C–H stretches of fluoromethanethiol with 3 quanta

In fluoromethanethiol (SMILES FCS), with the dihedral F–C–S–H near 75°, take 2 C–H bonds that share their C atom, namely those of the CH₂ group, and no other motion. With Δrᵢ a bond's extension and Morse parameters a = (1.97, 1.96) Å⁻¹, let xᵢ = aᵢΔrᵢ ∈ ℝ, pᵢ = −i∂/∂xᵢ and yᵢ = 1 − exp(−xᵢ). Masses, angles and B3LYP/def2-SVP force constants, rounded, give in cm⁻¹

H = 70.4p₁² + 69.7p₂² − 3.61p₁p₂ + 34200y₁² + 34500y₂² + 450y₁y₂.

With eigenvalues E₀ ≤ E₁ ≤ … counted by multiplicity, enclose the cluster E₆ to E₉, in which the bonds share 3 quanta. All claims are about this model, not about experiment.

Bounds, including derived ones and the highest Ritz value, are rounded outwards (lower ones down, upper ones up), and the fraction paid for each cross term is rounded up. Percentages come from the printed numbers.

Uncoupled, the Morse levels are 3103.340(v + ½) − 70.4(v + ½)² for bond 1 and 3101.387(v + ½) − 69.7(v + ½)² for bond 2. In products of those states the cluster's diagonal energies are 11534.2 for |30⟩; 11817.0 for |21⟩; 11817.9 for |12⟩; 11536.7 for |03⟩. Moving one quantum gives elements such as ⟨30|H|21⟩ = −44.6 and ⟨21|H|12⟩ = −51.6; for harmonic bonds 1 and 2 with a single quantum it would be −1.805·22.14 + 225/22.14 = −29.8, where 22.14 is the geometric mean of √(34200/70.4) and √(34500/69.7). The eigenvalues of this block are the usual local-mode estimate, and are not bounds.

To count levels, pay for each cross term out of its two squares (2|ab| ≤ a² + b²). That leaves 0.974 of the pᵢ² terms and 0.993 of the yᵢ² terms, so H is at least a sum of Morse oscillators with levels 3051.993(v + ½) − 68.5696(v + ½)² for bond 1 and 3050.072(v + ½) − 67.8878(v + ½)² for bond 2. It gives E₆ ≥ 11350, which is 174 too low. But it has just 10 states with at most 3 quanta, and the lowest of the others, |40⟩, proves E₁₀ ≥ 13853.4.

That is 1978 above the highest Ritz value in those 10 products, 11875.15, so Temple's inequality, with that Ritz vector's variance, gives E₉ ≥ 11869.00. For the other levels it would divide by spacings inside the cluster. Lehmann's method needs only the outer gap: if (H − λ)(H − 13853.4) is negative on a j-dimensional space, then E_(10−j) > λ. The table gives the distance between Lehmann's and Ritz's bounds before rounding (but with their floating-point margins), for three levels and for the widest in the cluster, which is also given relative to the cluster's spread of 349.

quanta in the basis | functions | E₀ | E₆ | E₉ | widest | widest/spread | time
≤ 3 | 10 | 0.0017 | 3.8 | 6.1 | 6.5 | 1.9% | 20 ms
≤ 5 | 21 | 1.8×10⁻⁵ | 0.70 | 0.50 | 1.3 | 0.37% | 20 ms
≤ 7 | 36 | 6.0×10⁻⁷ | 0.018 | 0.012 | 0.024 | 0.0069% | 30 ms
≤ 9 | 55 | 1.5×10⁻⁷ | 0.00073 | 0.00050 | 0.00074 | 0.00021% | 30 ms

The best enclosures are 3067.17344 ≤ E₀ ≤ 3067.17345 and the following. The last column is the Ritz state's weight on products with all quanta in one bond, uncertified.

level | enclosure | block's eigenvalue | which is | weight
E₆ | [11524.4247, 11524.4255] | 11525.88 | too high | 0.96
E₇ | [11529.0598, 11529.0606] | 11530.55 | too high | 0.98
E₈ | [11773.2912, 11773.2921] | 11774.95 | too high | 0.04
E₉ | [11872.9607, 11872.9613] | 11874.44 | too high | 0.02

The same calculation encloses the lower clusters. The lowest 2 levels of a cluster span [55.623, 55.624] with 1 quantum, [20.411, 20.412] with 2 and [4.6343, 4.6359] with 3. So for these C–H bonds the span provably shrinks from 1 to 3 quanta.

Gaps and ratios use the printed bounds unless stated. Intermediate decimals and uncertified values are each rounded from full precision.